Bottom of the lowest band, from local energies, in a rectangular lattice with plane group p2mm

A particle in the infinite continuum has H = −∇² + V, where

V = −2 C₁ + 0.8 C₂ − 2 C₃
C₁ = cos x
C₂ = cos y
C₃ = cos x cos y

The coordinates are the phases bᵢ·r of the cell's reciprocal basis, so ∇² = ∂x² + 2∂y², with energies in units of ħ²b₁²/2m. Reciprocal vectors G = (h, j) have integer entries, and |G|² = h² + 2j². Bound the least energy E₀, which is measured from V's mean.

Bounds are rounded outwards (lower ones down, upper ones up). Percentages come from the printed numbers.

Term by term V ≥ −(2×1 + 0.8×1 + 2×1) = −4.8, and subdividing the cell proves V ≥ v = −3.21. To improve on E₀ ≥ −3.21, write H = (∇ + ∇S)†·(∇ + ∇S) + ε, with S real and periodic. Here ε = V + ∇²S − |∇S|² is the local energy of exp(−S). The first term is nonnegative and annihilates exp(−S), so min ε ≤ E₀ ≤ max ε (Barta).

Build S from C₁, C₂ and C₃. Each symmetrized wave C below has −∇²C = tC, so its coefficient in ∇Cᵢ·∇Cⱼ is that in CᵢCⱼ times (tᵢ + tⱼ − t)/2.

wave | t | size at most
C₁ | 1 | 1
C₂ | 2 | 1
C₃ | 3 | 1
C₄ = cos 2x | 4 | 1
C₅ = cos 2x cos y | 6 | 1
C₆ = cos 2y | 8 | 1
C₇ = cos x cos 2y | 9 | 1
C₈ = cos 2x cos 2y | 12 | 1

C₁² = 1/2 + (1/2) C₄, so |∇C₁|² = 1/2 − (1/2) C₄
C₁C₂ = C₃, so ∇C₁·∇C₂ = 0
C₁C₃ = (1/2) C₂ + (1/2) C₅, so ∇C₁·∇C₃ = (1/2) C₂ − (1/2) C₅
C₂² = 1/2 + (1/2) C₆, so |∇C₂|² = 1 − C₆
C₂C₃ = (1/2) C₁ + (1/2) C₇, so ∇C₂·∇C₃ = C₁ − C₇
C₃² = 1/4 + (1/4) C₄ + (1/4) C₆ + (1/4) C₈, so |∇C₃|² = 3/4 + (1/4) C₄ − (1/4) C₆ − (3/4) C₈

For S = s₁C₁ + s₂C₂ + s₃C₃, ε has mean −0.5 s₁² − s₂² − 0.75 s₃², and its terms include C₁ times −2 − s₁ − 2 s₂s₃, C₂ times 0.8 − 2 s₂ − s₁s₃ and C₃ times −2 − 3 s₃.

The coefficients −2, 0.4 and −2/3 would make ∇²S cancel V. Tuned for a term-by-term estimate, S = −0.48 C₁ + 0.24 C₂ − 0.66 C₃ gives
ε = −0.4995 − 1.2032 C₁ + 0.0032 C₂ − 0.02 C₃ + 0.0063 C₄ + 0.3168 C₅ + 0.1665 C₆ − 0.3168 C₇ + 0.3267 C₈.
The waves add up to at most 2.360 in size, so E₀ ≥ −2.86.

Tuned for the true minimum, S = −0.94 C₁ − 0.077 C₂ − 0.29 C₃ gives
ε = −0.510804 − 1.10466 C₁ + 0.6814 C₂ − 1.13 C₃ + 0.420775 C₄ + 0.2726 C₅ + 0.026954 C₆ + 0.04466 C₇ + 0.063075 C₈.
At (π/2, π), ε ≈ −1.38, and subdivision proves −1.40 ≤ ε ≤ 3.2 everywhere.

Since min ε is concave in S, it can be maximized numerically, and then proved by subdivision. The listed waves join S in order of their terms' sizes in the last ε above. The shortfall is measured from the upper end of −1.224693 ≤ E₀ ≤ −1.224692, which Ritz's method and a Schur complement give in 508 fully symmetric functions (the ground state is positive, so it has that symmetry).

waves in S | rounded coefficients of C₁, C₂, C₃ | E₀ ≥ | relative shortfall | time
C₁, C₂ and C₃ | −0.94, −0.078, −0.29 | −1.40 | 14% | 54 ms
+ C₄, C₅ | −1.1, 0.03, −0.42 | −1.33 | 8.6% | 38 ms
+ C₆, C₇, C₈ | −1.1, −0.03, −0.40 | −1.263 | 3.1% | 76 ms
+ 8 more from the previous row's ε | −1.3, −0.004, −0.46 | −1.2303 | 0.46% | 0.4 s
+ 16 more from the previous row's ε | −1.4, 0.01, −0.49 | −1.22544 | 0.061% | 3.7 s

The dual of the first row minimizes the energy over densities subject only to the uncertainty relation ⟨−∇²⟩ ≥ (1/4) ⟨C₁⟩²/⟨1/2 − (1/2) C₄⟩ and those for other mixtures of C₁, C₂ and C₃. These means are uncertified:

mean of | relaxed density | ground state
C₁ | 0.79 | 0.76
C₂ | 0.48 | 0.31
C₃ | 0.38 | 0.27
−∇² | 0.58 | 0.59

Second-order perturbation theory gives −2²×(1/2)/1 − 0.8²×(1/2)/2 − 2²×(1/4)/3 ≈ −2.493, which is provably too low, by about 104% of |E₀|.